Temple and Schur bounds for Ni₃Cr₂ as a strip of 3 edge-sharing triangles

Sites 1, 5 are Cr³⁺ (s = 3/2); sites 2, 3, 4 are Ni²⁺ (s = 1). H = Σ J Sᵢ·Sⱼ over 7 bonds (model values, cm⁻¹):
J = 20 on 1–3, 3–5
J = 16 on 1–2, 4–5
J = −4 on 2–3, 2–4, 3–4
Bound E(S), the lowest energy of total spin S, and find the ground state's spin.

Bounds are rounded outwards (lower ones down, upper ones up), and the squared elements w and the terms of Schur's sum are rounded up. Errors and differences come from the printed numbers.

With S(…) summing spins, H is H₀ = −4 S₂·S₃ + 16 S₁·S(2,3) + 16 S₄·S₅ plus V = 4 S₁·S₃ − 4 S₂·S₄ − 4 S₃·S₄ + 20 S₃·S₅. If S(2,3), S(1,2,3) and S(4,5) have spins a, b and c, H₀ has Kambe's levels ε = −10 a(a+1) + 8 b(b+1) + 8 c(c+1) − 68. Piece by piece,
  4 S₃·S(1,5) ≥ −4×1×(3 + 1) = −16
  −4 S₂·S₄ ≥ −4×1×1 = −4
  −4 S₃·S₄ ≥ −4×1×1 = −4
  16 S₃·S₅ ≥ −16×1×(3/2 + 1) = −40
Pairs in several pieces get their full J: 16 + 4 = 20 on 3–5. So V ≥ −16 − 4 − 4 − 40 = −64.

By Weyl, a sector's nth level is at least its nth ε − 64; ρ is this bound for n = 2. Its first Kambe state has ⟨H⟩ = η ≥ E, where each bond of V adds J × projection factors × the dot product of the groups it joins. V's squared elements w to other states follow from 6j symbols, and only nonzero ones are listed. Temple gives E ≥ η − Σw/(ρ − η) if η < ρ. The Schur complement gives E ≥ L if L < ρ and Σ w/(ε − 64 − L) ≤ η − L.

S = 0, 7 multiplets: (a, b, c) = (2, 1/2, 1/2) at ε = −116, (1, 1/2, 1/2) at −76, (2, 3/2, 3/2) at −68, (1, 3/2, 3/2) at −28, …
  η = −116 + 4×(1/2)×(−9/2) − 4×(−2/3)×(−3/4) − 4×(−2/3)×(−3/4) + 20×(5/3)×(−3/4) = −154, and ρ = −140.
  To (1, 1/2, 1/2) at −76: w = (3×4 + 2×4 − 2×4 − 5×20)²×5/144 < 268.9
  To (2, 3/2, 3/2) at −68: w = (−4 − 4 − 20)²×5/8 = 490
  To (1, 3/2, 3/2) at −28: w = (−4 + 4 + 20)²×5/72 < 27.78
  Temple: E ≥ −154 − 786.68/14 ≥ −210.20, worse than Weyl's −180.
  Schur: L = −173.95 works, as 268.9/33.95 + 490/41.95 + 27.78/81.95 ≤ 7.921 + 11.681 + 0.339 = 19.941 ≤ 19.95.

S = 1, 18 multiplets: (a, b, c) = (2, 1/2, 1/2) at ε = −116, (2, 1/2, 3/2) at −92, (2, 3/2, 1/2) at −92, (1, 1/2, 1/2) at −76, …
  η = −116 + 4×(1/2)×(−9/2) − 4×(−2/3)×(1/4) − 4×(−2/3)×(1/4) + 20×(5/3)×(1/4) = −346/3, between −115.3334 and −115.3333, and ρ = −156.
  To (2, 1/2, 3/2) at −92: w = (−4 − 4 − 20)²×5/9 < 435.56
  To (2, 3/2, 1/2) at −92: w = (−2×4 − 2×4 − 5×20)²×1/36 < 373.78
  To (1, 1/2, 1/2) at −76: w = (9×4 − 2×4 + 2×4 + 5×20)²×5/1296 < 71.359
  To (2, 3/2, 3/2) at −68: w = (−4 − 4 − 20)²×25/72 < 272.23
  To (1, 1/2, 3/2) at −52: w = (−4 + 4 + 20)²×25/81 < 123.46
  To (1, 3/2, 1/2) at −52: w = (−2×4 + 2×4 + 5×20)²×1/324 < 30.865
  To (1, 3/2, 3/2) at −28: w = (−4 + 4 + 20)²×25/648 < 15.433
  Temple fails, as η ≥ ρ.
  Schur: L = −173.41 works, as 435.56/17.41 + 373.78/17.41 + 71.359/33.41 + 272.23/41.41 + 123.46/57.41 + 30.865/57.41 + 15.433/81.41 ≤ 25.0179 + 21.4693 + 2.1359 + 6.5741 + 2.1505 + 0.5377 + 0.1896 = 58.075 ≤ 58.0766.

S = 2, 21 multiplets: (a, b, c) = (2, 1/2, 3/2) at ε = −92, (2, 3/2, 1/2) at −92, (2, 3/2, 3/2) at −68, (1, 1/2, 3/2) at −52, …
  η = −92 + 4×(1/2)×(−9/2) − 4×(4/15)×(3/4) − 4×(4/15)×(3/4) + 20×(11/15)×(3/4) = −91.6. The lowest ε is degenerate, so Weyl's E ≥ −156 stands.

S = 3, 17 multiplets: (a, b, c) = (2, 3/2, 3/2) at ε = −68, (2, 1/2, 5/2) at −52, (2, 5/2, 1/2) at −52, (1, 3/2, 3/2) at −28, …
  η = −68 + 4×(1/2)×(−3) − 4×(2/5)×(4/15)×(9/4) − 4×(2/5)×(4/15)×(9/4) + 20×(2/5)×(11/15)×(9/4) = −62.72, and ρ = −116.
  To (2, 1/2, 5/2) at −52: w = (−4 − 4 − 20)²×9/40 = 176.4
  To (2, 5/2, 1/2) at −52: w = (−4 − 4 − 20)²×7/24 < 228.67
  To (1, 3/2, 3/2) at −28: w = (25×4 + 4×4 − 4×4 + 11×20)²×1/625 = 163.84
  To (2, 3/2, 5/2) at −28: w = (−4 − 4 − 20)²×144/625 < 180.64
  To (2, 5/2, 3/2) at −28: w = (−4×4 − 4×4 + 11×20)²×7/1875 < 131.96
  To (1, 1/2, 5/2) at −12: w = (−4 + 4 + 20)²×1/8 = 50
  To (1, 5/2, 1/2) at −12: w = (−4 + 4 + 20)²×1/72 < 5.5556
  To (1, 3/2, 5/2) at 12: w = (−4 + 4 + 20)²×64/625 = 40.96
  To (1, 5/2, 3/2) at 12: w = (−4×4 + 4×4 − 11×20)²×1/5625 < 8.6045
  To (2, 5/2, 5/2) at 12: w = (−4 − 4 − 20)²×189/2500 < 59.271
  To (1, 5/2, 5/2) at 52: w = (−4 + 4 + 20)²×9/2500 = 1.44
  Temple fails, as η ≥ ρ.
  Schur: L = −124.97 works, as 176.4/8.97 + 228.67/8.97 + 163.84/32.97 + 180.64/32.97 + 131.96/32.97 + 50/48.97 + 5.5556/48.97 + 40.96/72.97 + 8.6045/72.97 + 59.271/72.97 + 1.44/112.97 ≤ 19.6656 + 25.4928 + 4.9694 + 5.479 + 4.0025 + 1.0211 + 0.1135 + 0.5614 + 0.118 + 0.8123 + 0.0128 = 62.2484 ≤ 62.25.

Diagonalization certifies −163.8081 ≤ E(0) ≤ −163.8080. Errors from that upper end, relative to η − E ≈ −154 + 163.808 = 9.808, with Schur and Ritz keeping the lowest Kambe states exactly:
  Weyl: ≥ −180 (165%)
  Temple: ≥ −210.20 (473%)
  1 state: ≥ −173.95 (103%), ≤ −154 (100%)
  2 states: ≥ −168.89 (52%), ≤ −157.13 (68%)
  3 states: ≥ −164.55 (7.6%), ≤ −162.79 (10%)
  5 states: ≥ −163.838 (0.31%), ≤ −163.715 (0.95%)
  6 states: ≥ −163.8116 (0.037%), ≤ −163.7981 (0.10%)
Second-order perturbation theory, −154 − 268.9/40 − 490/48 − 27.78/88 ≈ −171.25, is too low by 76% of η − E.

For other spins Weyl gives E(4) ≥ −92 from (2, 3/2, 5/2), E(5) ≥ −52 from (2, 5/2, 5/2), E(6) ≥ 4 from (2, 7/2, 5/2). That leaves S = 0 and 1 open. With every sector diagonalized, E(0) ≤ −163.808 and any other spin has E ≥ −152.103, so 0 is lowest, by at least 11.705 cm⁻¹.